A lower bound worked in full for H₂SiF⁻ with Si–H at 3.1 Å, (4e, 4o)

The model geometry is Cs, with these bond lengths in Å: Si–F 1.71; each Si–H 1.57. Angles: H1–Si–H2 90°, H1–Si–F 99°. From there Si–H1 and Si–H2 are set to 3.1 Å, the pieces moving rigidly. H is the Coulomb Hamiltonian of 4 electrons in the 4 natural orbitals of a ¹A′ CASSCF/def2-SVP solution, with 11 inner orbitals (9 a′, 2 a″) kept full.

Orbitals (Cs labels; main atomic weights):
1 (a′): σ(Si–H); H 1s 63%, Si 3p 34%
2 (a″): σ(Si–H); H 1s 65%, Si 3p 32%
3 (a′): σ*(Si–H); Si 3p 59%, H 1s 35%
4 (a″): σ*(Si–H); Si 3p 61%, H 1s 34%

With E_pq = Σ_σ a†_pσ a_qσ, and leaving out the constant energy of the nuclei and inner orbitals, H = Σ h_pq E_pq + ½ Σ (pq|rs)(E_pq E_rs − δ_qr E_ps). The integrals below, rounded to whole millihartrees (mEh), define this finite model, whose lower bounds say nothing about the continuum. Those not related to them by permutation symmetry are zero.
h₁₁ = −780, h₂₂ = −788, h₃₃ = −657, h₄₄ = −643, h₁₃ = 67, h₂₄ = 69
(11|11) = 265, (22|22) = 270, (33|33) = 292, (44|44) = 286, (11|22) = 263, (11|33) = 266, (11|44) = 254, (22|33) = 260, (22|44) = 262, (33|44) = 272
(12|12) = 108, (13|13) = 83, (14|14) = 58, (23|23) = 60, (24|24) = 84, (34|34) = 67
(11|13) = −31, (11|24) = −38, (12|14) = −69, (12|23) = −70, (12|34) = 80, (13|22) = −41, (13|24) = 75, (13|33) = 1, (13|44) = −7, (14|23) = 58, (14|34) = −51, (22|24) = −36, (23|34) = −51, (24|33) = −11, (24|44) = 4

Enclose its lowest singlet energy E by a trial state and a certificate short enough to check.

Energy bounds are rounded outwards (lower ones down, upper ones up), and floors on eigenvalues and the certificate's constant are rounded down. Gaps come from the printed energies.

The determinant Φ with occupations |2200⟩ has E₀ = 2h₁₁ + 2h₂₂ + (11|11) + (22|22) + 4(11|22) − 2(12|12) = −1765. These orthogonal functions have its spin:
E₃₁²Φ/2, with coupling to Φ (13|13) = 83, lies −2h₁₁ + 2h₃₃ − (11|11) + (33|33) − 4(11|22) + 4(22|33) + 2(12|12) − 2(23|23) = 357 above it
E₄₂²Φ/2, with coupling to Φ (24|24) = 84, lies −2h₂₂ + 2h₄₄ − (22|22) + (44|44) − 4(11|22) + 4(11|44) + 2(12|12) − 2(14|14) = 370 above it
E₃₂E₄₁Φ, with squared norm 4 and coupling to Φ −2(13|24) + 4(14|23) = 82
E₃₁²E₄₂²Φ/4, with coupling to Φ 0
On Φ and these, H − E₀ has the lower triangle [0; 83, 357; 84, 0, 370; 82, −310, −310, 1684; 0, 84, 83, 82, 697]. The coefficients 1, −0.32, −0.31, −0.15, 0.09 give E ≤ −1765 − 84.4243/1.2966 ≤ −1830.11. Full CI, which is numerically exact, gives E ≤ −1865.664, so the correlation energy E₀ − E is 100.664 mEh.

On 4 electrons, H is a sum over pairs of K = (h + h′)/3 + v, where h and h′ act on the pair's two electrons and v is their repulsion. A singlet has on average 3 singlet and 3 triplet pairs. Each costs at least K's lowest eigenvalue for its spin (the D condition). The normalized pair 11 has 2×(−780)/3 + 265 = −255.0, and 12 has (−780 − 788)/3 + 263 ± 108. Here are K's blocks, as rounded lower triangles, each with a floor on its eigenvalues that was proved by exact elimination.
Singlet 11, 13, 22, 24, 33, 44: [−255.0; −12.3, −130.0; 108.0, −99.0, −255.3; −97.6, 138.0, −18.4, −131.0; 83.0, 33.0, 60.0, −72.1, −146.0; 58.0, −72.1, 84.0, 38.2, 67.0, −142.7] ≥ −418.6
Singlet 12, 14, 23, 34: [−151.7; −84.0, −162.3; −88.7, 155.0, −161.7; 133.0, −35.7, −39.0, −94.3] ≥ −317.1
Triplet 12, 14, 23, 34: [−367.7; 54.0, −278.3; −51.3, 5.0, −281.7; 17.0, 66.3, −63.0, −228.3] ≥ −418.4
Triplet 13, 24: [−296.0; 22.0, −299.0] ≥ −319.6
So E ≥ −3×418.6 − 3×418.4 = −2511.0, a gap of 641% of the correlation energy.

Holes give the Q condition. The full shell has the Fock elements F₁₁ = −780 + 265 + 2×263 − 108 + 2×266 − 83 + 2×254 − 58 = 802, F₂₂ = −788 + 270 + 2×263 − 108 + 2×260 − 60 + 2×262 − 84 = 800, F₃₃ = −657 + 292 + 2×266 − 83 + 2×260 − 60 + 2×272 − 67 = 1021, F₄₄ = −643 + 286 + 2×254 − 58 + 2×262 − 84 + 2×272 − 67 = 1010, F₁₃ = 62 and F₂₄ = 59, and the energy tr(h + F) = 765. Its 4 holes have −F for h and the same repulsion, and form 3 singlet and 3 triplet pairs.
Singlet 11, 13, 22, 24, 33, 44: [−269.7; −73.1, −258.7; 108.0, −99.0, −263.3; −97.6, 138.0, −78.7, −257.3; 83.0, −27.8, 60.0, −72.1, −388.7; 58.0, −72.1, 84.0, −22.2, 67.0, −387.3] ≥ −482.3
Singlet 12, 14, 23, 34: [−163.0; −126.7, −292.0; −131.7, 155.0, −287.0; 133.0, −78.7, −81.7, −338.0] ≥ −444.6
Triplet 12, 14, 23, 34: [−379.0; 11.3, −408.0; −8.3, 5.0, −407.0; 17.0, 23.3, −20.3, −472.0] ≥ −486.2
Triplet 13, 24: [−424.7; 22.0, −425.3] ≥ −447.1
So E ≥ 765 − 3×482.3 − 3×486.2 = −2140.5, a gap of 273%.

Subtracting squares first does better. Let γ_pq = ⟨E_pq⟩ and Γ_pq,rs = Σ_στ ⟨a†_pσ a†_qτ a_sτ a_rσ⟩ = Γ_qp,sr = Γ_rs,pq in a real state, so that ⟨H⟩ = Σ h_pq γ_pq + ½ Σ (pr|qs) Γ_pq,rs. ‖B‖² is ⟨B†B⟩ summed over any spin components, P†_pq = a†_p↑a†_q↓ + a†_q↑a†_p↓ (one term if p = q), and σ_pq = a†_p σ a_q with Pauli's matrices.
s₁ = ‖P†₁₂ − 0.63P†₂₃ − 0.61P†₁₄ + 0.44P†₃₄‖² = 3.9252 − 1.3721γ₁₁ − 1.3969γ₂₂ − 0.5905γ₃₃ − 0.5657γ₄₄ + 1.7968γ₁₃ + 1.7744γ₂₄ + Γ₁₂,₁₂ + Γ₁₂,₂₁ + 0.3721Γ₁₄,₁₄ + 0.3721Γ₁₄,₄₁ + 0.3969Γ₂₃,₂₃ + 0.3969Γ₂₃,₃₂ + 0.1936Γ₃₄,₃₄ + 0.1936Γ₃₄,₄₃ − 1.22Γ₁₂,₁₄ − 1.26Γ₁₂,₂₃ − 1.26Γ₁₂,₃₂ + 0.88Γ₁₂,₃₄ − 1.22Γ₁₂,₄₁ + 0.88Γ₁₂,₄₃ + 0.7686Γ₁₄,₂₃ + 0.7686Γ₁₄,₃₂ − 0.5368Γ₁₄,₃₄ − 0.5368Γ₁₄,₄₃ − 0.5544Γ₂₃,₃₄ − 0.5544Γ₂₃,₄₃
s₂ = ‖P†₂₄ − 0.93P†₂₂ − 0.84P†₁₁ + 0.75P†₁₃‖² = 4.6955 − 1.2681γ₁₁ − 1.8649γ₂₂ − 0.5625γ₃₃ − γ₄₄ + 1.26γ₁₃ + 1.86γ₂₄ + 0.3528Γ₁₁,₁₁ + 0.5625Γ₁₃,₁₃ + 0.5625Γ₁₃,₃₁ + 0.43245Γ₂₂,₂₂ + Γ₂₄,₂₄ + Γ₂₄,₄₂ − 1.26Γ₁₁,₁₃ + 0.7812Γ₁₁,₂₂ − 1.68Γ₁₁,₂₄ − 1.395Γ₁₃,₂₂ + 1.5Γ₁₃,₂₄ + 1.5Γ₁₃,₄₂ − 1.86Γ₂₂,₂₄
s₃ = ‖P†₂₂ + 0.87P†₁₁ + 0.41P†₃₃ + 0.36P†₄₄‖² = 2.0546 − 0.7569γ₁₁ − γ₂₂ − 0.1681γ₃₃ − 0.1296γ₄₄ + 0.37845Γ₁₁,₁₁ + 0.5Γ₂₂,₂₂ + 0.08405Γ₃₃,₃₃ + 0.0648Γ₄₄,₄₄ + 0.87Γ₁₁,₂₂ + 0.3567Γ₁₁,₃₃ + 0.3132Γ₁₁,₄₄ + 0.41Γ₂₂,₃₃ + 0.36Γ₂₂,₄₄ + 0.1476Γ₃₃,₄₄
s₄ = ‖P†₁₁ − 0.66P†₁₃ − 0.55P†₂₄ + 0.3P†₃₃‖² = 2.5662 − 1.4356γ₁₁ − 0.3025γ₂₂ − 0.5256γ₃₃ − 0.3025γ₄₄ + 1.716γ₁₃ + 0.5Γ₁₁,₁₁ + 0.4356Γ₁₃,₁₃ + 0.4356Γ₁₃,₃₁ + 0.3025Γ₂₄,₂₄ + 0.3025Γ₂₄,₄₂ + 0.045Γ₃₃,₃₃ − 1.32Γ₁₁,₁₃ − 1.1Γ₁₁,₂₄ + 0.3Γ₁₁,₃₃ + 0.726Γ₁₃,₂₄ − 0.396Γ₁₃,₃₃ + 0.726Γ₁₃,₄₂ − 0.33Γ₂₄,₃₃
s₅ = ‖E₁₃ + 0.87E₂₄ + 0.45E₄₂ + 0.43E₃₁‖² = 0.1849γ₁₁ + 0.2025γ₂₂ + γ₃₃ + 0.7569γ₄₄ + 1.1849Γ₁₃,₃₁ + 0.9594Γ₂₄,₄₂ + 0.86Γ₁₁,₃₃ + 1.6482Γ₁₂,₃₄ + 2.127Γ₁₄,₃₂ + 0.783Γ₂₂,₄₄
s₆ = ‖E₁₂ − 0.89E₂₃ + 0.72E₄₃ + 0.68E₃₄‖² = γ₂₂ + 1.3105γ₃₃ + 0.4624γ₄₄ + Γ₁₂,₂₁ + 0.7921Γ₂₃,₃₂ + 0.9808Γ₃₄,₄₃ − 1.78Γ₁₃,₂₂ + 1.44Γ₁₃,₂₄ + 1.36Γ₁₄,₂₃ − 1.2816Γ₂₃,₃₄ − 1.2104Γ₂₄,₃₃ + 0.9792Γ₃₃,₄₄
s₇ = ‖σ₂₂ + 0.87σ₁₁‖² = 2.2707γ₁₁ + 3γ₂₂ − 2.2707Γ₁₁,₁₁ − 1.74Γ₁₂,₁₂ − 3.48Γ₁₂,₂₁ − 3Γ₂₂,₂₂
s₈ = ‖P†₂₂ − 0.71P†₂₄ − 0.45P†₁₃ + 0.27P†₄₄‖² = 2.4861 − 0.2025γ₁₁ − 1.5041γ₂₂ − 0.2025γ₃₃ − 0.577γ₄₄ + 1.8034γ₂₄ + 0.2025Γ₁₃,₁₃ + 0.2025Γ₁₃,₃₁ + 0.5Γ₂₂,₂₂ + 0.5041Γ₂₄,₂₄ + 0.5041Γ₂₄,₄₂ + 0.03645Γ₄₄,₄₄ − 0.9Γ₁₃,₂₂ + 0.639Γ₁₃,₂₄ + 0.639Γ₁₃,₄₂ − 0.243Γ₁₃,₄₄ − 1.42Γ₂₂,₂₄ + 0.27Γ₂₂,₄₄ − 0.3834Γ₂₄,₄₄
s₉ = ‖E₁₄ − 0.72E₃₄ − 0.56E₂₁ + 0.24E₄₁‖² = 0.3712γ₁₁ + 1.5184γ₄₄ + 0.3136Γ₁₂,₂₁ + 1.0576Γ₁₄,₄₁ + 0.5184Γ₃₄,₄₃ − 1.12Γ₁₁,₂₄ + 0.48Γ₁₁,₄₄ − 0.2688Γ₁₂,₄₁ + 0.8064Γ₁₃,₂₄ − 0.3456Γ₁₃,₄₄ − 1.44Γ₁₄,₄₃
s₁₀ = ‖P†₁₂ + 0.91P†₁₄ + 0.88P†₂₃ + 0.26P†₃₄‖² = 5.3402 − 1.8281γ₁₁ − 1.7744γ₂₂ − 0.842γ₃₃ − 0.8957γ₄₄ − 2.2332γ₁₃ − 2.2776γ₂₄ + Γ₁₂,₁₂ + Γ₁₂,₂₁ + 0.8281Γ₁₄,₁₄ + 0.8281Γ₁₄,₄₁ + 0.7744Γ₂₃,₂₃ + 0.7744Γ₂₃,₃₂ + 0.0676Γ₃₄,₃₄ + 0.0676Γ₃₄,₄₃ + 1.82Γ₁₂,₁₄ + 1.76Γ₁₂,₂₃ + 1.76Γ₁₂,₃₂ + 0.52Γ₁₂,₃₄ + 1.82Γ₁₂,₄₁ + 0.52Γ₁₂,₄₃ + 1.6016Γ₁₄,₂₃ + 1.6016Γ₁₄,₃₂ + 0.4732Γ₁₄,₃₄ + 0.4732Γ₁₄,₄₃ + 0.4576Γ₂₃,₃₄ + 0.4576Γ₂₃,₄₃

In ⟨H⟩ − 109s₁ − 27s₂ − 86.4s₃ − 45s₄ − 21s₅ − 21s₆ − 5.7s₇ − 37s₈ − 18s₉ − 0.3s₁₀, these coefficients change:
constant: −3.9252×109 − 4.6955×27 − 2.0546×86.4 − 2.5662×45 − 2.4861×37 − 5.3402×0.3 ≥ −941.21
γ₁₁: −780 + 1.3721×109 + 1.2681×27 + 0.7569×86.4 + 1.4356×45 − 0.1849×21 − 2.2707×5.7 + 0.2025×37 − 0.3712×18 + 1.8281×0.3 ≈ −481.67
γ₂₂: −788 + 1.3969×109 + 1.8649×27 + 86.4 + 0.3025×45 − 0.2025×21 − 21 − 3×5.7 + 1.5041×37 + 1.7744×0.3 ≈ −471.54
γ₃₃: −657 + 0.5905×109 + 0.5625×27 + 0.1681×86.4 + 0.5256×45 − 21 − 1.3105×21 + 0.2025×37 + 0.842×0.3 ≈ −580.05
γ₄₄: −643 + 0.5657×109 + 27 + 0.1296×86.4 + 0.3025×45 − 0.7569×21 − 0.4624×21 + 0.577×37 − 1.5184×18 + 0.8957×0.3 ≈ −560.85
γ₁₃: 134 − 1.7968×109 − 1.26×27 − 1.716×45 + 2.2332×0.3 ≈ −172.42
γ₂₄: 138 − 1.7744×109 − 1.86×27 − 1.8034×37 + 2.2776×0.3 ≈ −171.67
Γ₁₁,₁₁: 132.5 − 0.3528×27 − 0.37845×86.4 − 0.5×45 + 2.2707×5.7 ≈ 80.72
Γ₁₂,₁₂: 263 − 109 + 1.74×5.7 − 0.3 ≈ 163.62
Γ₁₂,₂₁: 108 − 109 − 21 + 3.48×5.7 − 0.3136×18 − 0.3 ≈ −8.11
Γ₁₃,₁₃: 266 − 0.5625×27 − 0.4356×45 − 0.2025×37 ≈ 223.72
Γ₁₃,₃₁: 83 − 0.5625×27 − 0.4356×45 − 1.1849×21 − 0.2025×37 ≈ 15.84
Γ₁₄,₁₄: 254 − 0.3721×109 − 0.8281×0.3 ≈ 213.19
Γ₁₄,₄₁: 58 − 0.3721×109 − 1.0576×18 − 0.8281×0.3 ≈ −1.84
Γ₂₂,₂₂: 135 − 0.43245×27 − 0.5×86.4 + 3×5.7 − 0.5×37 ≈ 78.72
Γ₂₃,₂₃: 260 − 0.3969×109 − 0.7744×0.3 ≈ 216.51
Γ₂₃,₃₂: 60 − 0.3969×109 − 0.7921×21 − 0.7744×0.3 ≈ −0.13
Γ₂₄,₂₄: 262 − 27 − 0.3025×45 − 0.5041×37 ≈ 202.74
Γ₂₄,₄₂: 84 − 27 − 0.3025×45 − 0.9594×21 − 0.5041×37 ≈ 4.59
Γ₃₃,₃₃: 146 − 0.08405×86.4 − 0.045×45 ≈ 136.71
Γ₃₄,₃₄: 272 − 0.1936×109 − 0.0676×0.3 ≈ 250.88
Γ₃₄,₄₃: 67 − 0.1936×109 − 0.9808×21 − 0.5184×18 − 0.0676×0.3 ≈ 15.95
Γ₄₄,₄₄: 143 − 0.0648×86.4 − 0.03645×37 ≈ 136.05
Γ₁₁,₁₃: −62 + 1.26×27 + 1.32×45 = 31.42
Γ₁₁,₂₂: 108 − 0.7812×27 − 0.87×86.4 ≈ 11.74
Γ₁₁,₂₄: −138 + 1.68×27 + 1.1×45 + 1.12×18 = −22.98
Γ₁₁,₃₃: 83 − 0.3567×86.4 − 0.3×45 − 0.86×21 ≈ 20.62
Γ₁₁,₄₄: 58 − 0.3132×86.4 − 0.48×18 ≈ 22.3
Γ₁₂,₁₄: −76 + 1.22×109 − 1.82×0.3 ≈ 56.43
Γ₁₂,₂₃: −140 + 1.26×109 − 1.76×0.3 ≈ −3.19
Γ₁₂,₃₂: −82 + 1.26×109 − 1.76×0.3 ≈ 54.81
Γ₁₂,₃₄: 150 − 0.88×109 − 1.6482×21 − 0.52×0.3 ≈ 19.31
Γ₁₂,₄₁: −138 + 1.22×109 + 0.2688×18 − 1.82×0.3 ≈ −0.73
Γ₁₂,₄₃: 116 − 0.88×109 − 0.52×0.3 ≈ 19.92
Γ₁₃,₂₂: −140 + 1.395×27 + 1.78×21 + 0.9×37 ≈ −31.66
Γ₁₃,₂₄: 160 − 1.5×27 − 0.726×45 − 1.44×21 − 0.639×37 − 0.8064×18 ≈ 18.43
Γ₁₃,₃₃: 2 + 0.396×45 = 19.82
Γ₁₃,₄₂: 116 − 1.5×27 − 0.726×45 − 0.639×37 ≈ 19.19
Γ₁₃,₄₄: −102 + 0.243×37 + 0.3456×18 ≈ −86.79
Γ₁₄,₂₃: 160 − 0.7686×109 − 1.36×21 − 1.6016×0.3 ≈ 47.18
Γ₁₄,₃₂: 150 − 0.7686×109 − 2.127×21 − 1.6016×0.3 ≈ 21.08
Γ₁₄,₃₄: −14 + 0.5368×109 − 0.4732×0.3 ≈ 44.37
Γ₁₄,₄₃: −102 + 0.5368×109 + 1.44×18 − 0.4732×0.3 ≈ −17.71
Γ₂₂,₂₄: −72 + 1.86×27 + 1.42×37 = 30.76
Γ₂₂,₃₃: 60 − 0.41×86.4 ≈ 24.58
Γ₂₂,₄₄: 84 − 0.36×86.4 − 0.783×21 − 0.27×37 ≈ 26.46
Γ₂₃,₃₄: −102 + 0.5544×109 + 1.2816×21 − 0.4576×0.3 ≈ −14.79
Γ₂₃,₄₃: −22 + 0.5544×109 − 0.4576×0.3 ≈ 38.29
Γ₂₄,₃₃: −102 + 0.33×45 + 1.2104×21 ≈ −61.73
Γ₂₄,₄₄: 8 + 0.3834×37 ≈ 22.19
Γ₃₃,₄₄: 67 − 0.1476×86.4 − 0.9792×21 ≈ 33.68
Sharing each, unrounded, among its equal moments gives new integrals, and a new K.
Singlet 11, 13, 22, 24, 33, 44: [−159.68; −18.42, −114.35; 11.74, −22.38, −156.91; −16.25, 18.81, −18.71, −136.81; 20.62, −26.63, 24.58, −43.65, −113.27; 22.30, −61.37, 26.46, −24.78, 33.68, −101.79] ≥ −170.59
Singlet 12, 14, 23, 34: [−162.23; −0.76, −136.16; −2.92, 34.13, −134.15; 19.62, −15.41, −16.86, −113.47] ≥ −170.60
Triplet 12, 14, 23, 34: [−146.01; −0.03, −132.47; −0.26, 13.05, −133.90; −0.31, 2.30, 2.07, −145.37] ≥ −146.42
Triplet 13, 24: [−146.02; −0.38, −145.98] ≥ −146.39
So E ≥ −941.21 − 3×170.60 − 3×146.42 = −1892.27, a gap of 26%, and with the short trial state −1892.27 ≤ E ≤ −1830.11.

What each square buys, with the weights optimized afresh each time:
square | E ≥ with those up to it | E ≥ with all but it
s₁ | −2107 | −2132
s₂ | −1979.4 | −1926.7
s₃ | −1941.5 | −1958.2
s₄ | −1935.6 | −1930.0
s₅ | −1927.8 | −1933.1
s₆ | −1920.1 | −1926.6
s₇ | −1916.0 | −1916.8
s₈ | −1910.2 | −1915.5
s₉ | −1890.2 | −1910.2
s₁₀ | −1890.2 | −1890.2

A semidefinite program over all squares of aa, a†a† and a†a (DQG) certifies −1867.386 (a gap of 1.7%, in 0.04 s). Adding T1 and T2′, the sums of two squares of cubic operators whose three-electron terms cancel, gives −1865.770 (a gap of 0.11%, in 0.09 s).